Handy–Bessis bounds for the well 0.1 cosh x

A particle on the whole line has H = ½p² + V, with V = 0.1 cosh x and ħ = m = 1. Bound the lowest level, E₀.

Bounds are rounded outwards (lower ones down, upper ones up). Widths and widening factors come from the printed numbers.

In z = eˣ the potential is 0.05z + 0.05z⁻¹, and a prime is d/dx = z d/dz. The lowest state has no node, so μₜ = ∫zᵗψ dx are the moments of a positive measure. For a test function h, (H − E)h = R with
  R = −0.5h″ + (0.05z + 0.05z⁻¹ − E)h.
At E = E₀, ∫Rψ dx = 0. Taking h = zᵗ for any integer t gives
  0.05μₜ₊₁ − [0.5t² + E]μₜ + 0.05μₜ₋₁ = 0
With μ₀ = 1 and μ₋ₜ = μₜ, in terms of E alone,
  μ₁ = 10E
  μ₂ = −1 + 100E + 200E²
  μ₃ = −40 + 3970E + 10000E² + 4000E³
  μ₄ = −3599 + 356400E + 979200E² + 560000E³ + 80000E⁴
  μ₅ = −575800 + 56948050E + 163790000E² + 109180000E³ + 24000000E⁴ + 1600000E⁵

Their Hankel matrix must be positive, also when weighted by z. Where that fails, some h has R > 0, which the integral above forbids at E₀. The table has the best bounds found as more moments are used, each with an exactly checked h. Diagonalization guides the search for E. The interval's width is relative to the first excitation energy, E₁ − E₀ ≈ 0.415.

moments | matrix size | E₀ | width | seconds
z⁻¹ to z | 2 | ≥ 0.09 | — | 0.02
z⁻² to z² | 3 | ≥ 0.09 | — | 0.01
z⁻³ to z³ | 4 | ≥ 0.13 | — | 0.02
z⁻⁴ to z⁴ | 5 | [0.13, 2.52] | 5.8 | 0.04
z⁻⁵ to z⁵ | 6 | [0.14, 2.52] | 5.7 | 0.05
z⁻⁶ to z⁶ | 7 | [0.14, 1.27] | 2.7 | 0.06
z⁻⁷ to z⁷ | 8 | [0.16, 1.27] | 2.7 | 0.06
z⁻⁸ to z⁸ | 9 | [0.16, 0.93] | 1.9 | 0.07
z⁻¹⁰ to z¹⁰ | 11 | [0.16, 0.78] | 1.5 | 0.1
z⁻¹² to z¹² | 13 | [0.17, 0.69] | 1.3 | 0.1
z⁻¹⁴ to z¹⁴ | 15 | [0.18, 0.62] | 1.1 | 0.2
z⁻¹⁶ to z¹⁶ | 17 | [0.18, 0.58] | 0.96 | 0.3

With moments from z⁻¹⁶ to z¹⁶: leaving out the matrix weighted by z widens the interval to [0.05, 0.58], by a factor of 1.3.